Ising triangular-lattice fragment of six spins with a mode that stretches one bond and shortens another

With Pauli matrices X, Y, Z, and no cut-off on the quanta, whose energy is the unit,
H = h + a†a + gV(a + a†), g = 1,
h = 0.5(X₁ + X₂ + X₃ + X₄ + X₅ + X₆) + 0.25(Z₁Z₂ + Z₁Z₅ + Z₂Z₃ + Z₂Z₄ + Z₂Z₅ + Z₂Z₆ + Z₃Z₄ + Z₃Z₆ + Z₄Z₅),
V = Z₂Z₄ − Z₄Z₅.
Enclose the lowest energy E.

Bounds are rounded outwards (lower ones down, upper ones up). Gaps come from the printed numbers.

h has the lowest level −3.218. With |A|² = A†A, dropping |a + gV|² leaves h − V² ≥ −6.591, where
V² = 2 − 2Z₂Z₅.
The bound ignores the commutators
C = [h, V] = −i(Y₂Z₄ + Z₂Y₄ − Y₄Z₅ − Z₄Y₅),
D = [V, C] = −2(X₂ + X₅) − 4X₄ + 4Z₂X₄Z₅,
C†C = 4 + 2(X₂X₄ − Y₂Y₅ − Z₂Z₅ + X₄X₅).

Eigenstates have ⟨[H, Va]⟩ = ⟨(C − V)a − gV²⟩ = 0. Adding cg times this and its adjoint turns the square into |a + g(1 − c)V − gcC|², and leaves h − g²[(1 + c²)V² − c(1 − c)D + c²C†C]. Its lowest level, a lower bound on E for any c, is at least −6.421 at c = 0.02, −6.343 at 0.03, −6.202 at 0.05, −6.272 at 0.1 and −6.674 at 0.15 (near the best of eleven values tried, 20 ms in all). For c = 0.05 the operator is
h − 1.0025V² + 0.0475D − 0.0025C†C = −2.015 + 0.5(X₁ + X₃ + X₆) + 0.405(X₂ + X₅) + 0.31X₄ + 0.25(Z₁Z₂ + Z₁Z₅ + Z₂Z₃ + Z₂Z₄ + Z₂Z₆ + Z₃Z₄ + Z₃Z₆ + Z₄Z₅) − 0.005(X₂X₄ − Y₂Y₅ + X₄X₅) + 2.26Z₂Z₅ + 0.19Z₂X₄Z₅.

The adiabatic bound works with the coordinate q = (a + a†)/2 instead. The zero-point energy of an oscillator of frequency κ gives a†a ≥ (1 − κ²)q² − (1 − κ)/2, and what is left can be minimized at each q. The lowest level of h + 2qV is concave in q, so it lies above its chords, and its slope is at most 4 in size. At q = −2.4, −2, …, 2.4 it is at least −11.642, −10.056, −8.475, −6.909, −5.375, −3.966, −3.219, −3.875, −5.256, −6.783, −8.347, −9.926, −11.512. With κ = 0.05 the worst piece is −2.151 + 3.9525q + 0.9975q² − 0.475, at q ≈ −1.981, so E ≥ −6.542. A finer and wider grid gives −6.541 at κ = 0.05, and a coherent state at q = −2 gives E ≤ −6.055.

Ritz gives −3.997 with 1 quantum, −4.632 with 2, −5.473 with 4, −6.004 with 8 and −6.0611627 with 16. From below, E ≥ x if every 64×64 pivot Fₙ = h + n − x − (n + 1)g²VFₙ₊₁⁻¹V is positive, where a completed square shows Fₙ ≥ n/2 for large n. With that and Ritz at 35 quanta, E is in [−6.0611721, −6.0611720] (0.1 s). Relative to the shift from h's level (≈ 2.84) the gaps are 19% (square), 5.0% (commutator) and 17% (adiabatic).

uncertified means | h | V² | D | C†C
lowest level at c = 0 | −2.76 | 3.83 | 8.96 | 5.68
at c = 0.05 | −2.70 | 3.87 | 8.13 | 5.55
Ritz state, with ⟨a†a⟩ ≈ 3.9 | −2.15 | 3.96 | 1.13 | 6.30

As g varies, with the lower bounds on the left:
g | square | commutator (c) | adiabatic (κ) | E | coherent state
0.25 | −3.365 | −3.306 (0.25) | −3.322 (0.82) | [−3.273, −3.272] | −3.218
0.5 | −3.894 | −3.629 (0.25) | −3.739 (0.3) | [−3.512, −3.511] | −3.326
0.75 | −4.955 | −4.478 (0.15) | −4.841 (0.1) | [−4.394, −4.393] | −4.369
1 | −6.591 | −6.202 (0.05) | −6.541 (0.05) | [−6.062, −6.061] | −6.055
1.5 | −11.487 | −11.036 (0.03) | −11.509 (0.05) | [−11.013, −11.012] | −11.011
2 | −18.445 | −18.083 (0.02) | −18.497 (0) | [−17.997, −17.996] | −17.996